Bosons at fillings 1, 3 and 10 of the lowest Landau level, between two metal gates

Spinless bosons on the infinite plane are confined to the lowest Landau level, with ν particles per flux quantum. Lengths are in magnetic lengths. Metal planes lie at distance 10 on both sides. The pair potential is v(r) = Σⱼ (−1)ʲ/√(r² + 400j²), summed over all integers j, with transform v̂(k) = 2π tanh(10k)/k. We bound ε, the least interaction energy per particle less the uniform mean field, in this projected model.

Bounds are rounded outwards: lower ones and their terms down, and upper ones (the trial states' energies) up. Gaps and percentages come from the printed numbers.

The guiding centres Rⱼ have a structure factor s = ⟨|Σⱼ exp(ik·Rⱼ)|²⟩/N ≥ 0, averaged over angles and without the mean density's peak. Write x = k² and [f] = ∫s f exp(−x/2) dx. A particle has on average aₘ = 2ν − 2(−1)ᵐ + [Lₘ] ≥ 0 partners of relative angular momentum m, with Laguerre's Lₘ(x). The statistics make aₘ = 0 for odd m. With U = v̂/(4π), ε = ε₀ + [U]/2, where ε₀ = −½∫U exp(−x/2) dx = −0.5922, rounded down. Since s ≥ 0, any W ≤ U has [W] ≤ [U]. A certificate is a W whose moment the constraints bound from below. Interval arithmetic proves each inequality for all x > 0.

ν = 1.
W = −0.0461L₁ + 0.0098L₃ + 0.0061L₄ + 0.0023L₅ = −0.0279 − 0.0192x + 0.089x²/2 − 0.0572x³/6 + 0.0176x⁴/24 − 0.0023x⁵/120 ≤ U

x | 0.5 | 1 | 2 | 4 | 6.5 | 10 | 14
U | 0.7071 | 0.5000 | 0.3536 | 0.2500 | 0.1961 | 0.1581 | 0.1336
W | −0.0275 | −0.0114 | 0.0466 | 0.1653 | 0.1960 | 0.1134 | 0.1293

So [W] = 0.0802 + 0.0558ν + 0.0061a₄, and ε ≥ −0.5922 + 0.0680 = −0.5242.

ν = 3.
W = −0.034L₁ + 0.006L₃ = −0.028 + 0.016x + 0.018x²/2 − 0.006x³/6 ≤ U

x | 0.5 | 1 | 2 | 4 | 7.4 | 10 | 15
U | 0.7071 | 0.5000 | 0.3536 | 0.2500 | 0.1838 | 0.1581 | 0.1291
W | −0.0179 | −0.0040 | 0.0320 | 0.1160 | 0.1780 | 0.0320 | −1.138

So [W] = 0.056 + 0.056ν, and ε ≥ −0.5922 + 0.1120 = −0.4802.

ν = 10. Use the same certificate.

So [W] = 0.056 + 0.056ν, and ε ≥ −0.5922 + 0.3080 = −0.2842.

From above, a condensate with one vortex in each cell of area 2π has ε = νΣU(G²) exp(−G²/2), over nonzero reciprocal vectors. The triangular lattice's first shells, of six each, have G² = 4π/√3 times 1, 3 and 4, where U = 0.1856, 0.1072 and 0.09281. The table sums all shells, unrounded. Laughlin's 1/p state has aₘ = 0 for m < p, so its energy is at most the largest that the constraints then allow.

State | ν = 1 | ν = 3 | ν = 10
triangular vortex lattice | 0.030 | 0.089 | 0.297
square vortex lattice | 0.036 | 0.107 | 0.356
domains of Laughlin's 1/2 and a vortex lattice | 0.726 (lattice at ν = 5/4) | 1.143 (lattice at ν = 13/4) | –

Optimized lower bounds follow, first from the pair constraints up to a given m, and last with one group of them left out.

Constraints | ν = 1 | ν = 3 | ν = 10 | Time
s ≥ 0 alone | −0.593 | −0.593 | −0.593 | –
m ≤ 1 | −0.593 | −0.593 | −0.593 | 0.06 s
m ≤ 3 | −0.535 | −0.477 | −0.275 | 0.03 s
m ≤ 5 | −0.525 | −0.467 | −0.261 | 0.04 s
m ≤ 7 | −0.525 | −0.467 | −0.261 | 0.05 s
m ≤ 11 | −0.523 | −0.465 | −0.258 | 0.06 s
m ≤ 15 | −0.522 | −0.465 | −0.258 | 0.1 s
m ≤ 19 | −0.522 | −0.464 | −0.258 | 0.1 s
m ≤ 19 without the statistics' zeros | −0.593 | −0.593 | −0.593 | –
m ≤ 19 without aₘ ≥ 0 | −0.533 | −0.474 | −0.267 | –

With gaps relative to |ε₀|:
At ν = 1, −0.522 ≤ ε ≤ 0.030 (93%).
At ν = 3, −0.464 ≤ ε ≤ 0.089 (93%).
At ν = 10, −0.258 ≤ ε ≤ 0.297 (94%).

The first amplitudes at the relaxations' optima are uncertified, and 0 means under 0.0005.

m | 0 | 2 | 4 | 6
pseudopotential Vₘ | 0.817 | 0.264 | 0.175 | 0.134
ν = 1: aₘ with pair constraints | 0.72 | 7.38 | 0 | 4.36
in the best trial state | 2.32 | 6.13 | 0 | 8.57
ν = 3: aₘ with pair constraints | 5.35 | 19.71 | 0 | 20.59
in the best trial state | 6.96 | 18.39 | 0 | 25.71
ν = 10: aₘ with pair constraints | 21.58 | 62.65 | 0 | 80.25
in the best trial state | 23.19 | 61.31 | 0 | 85.71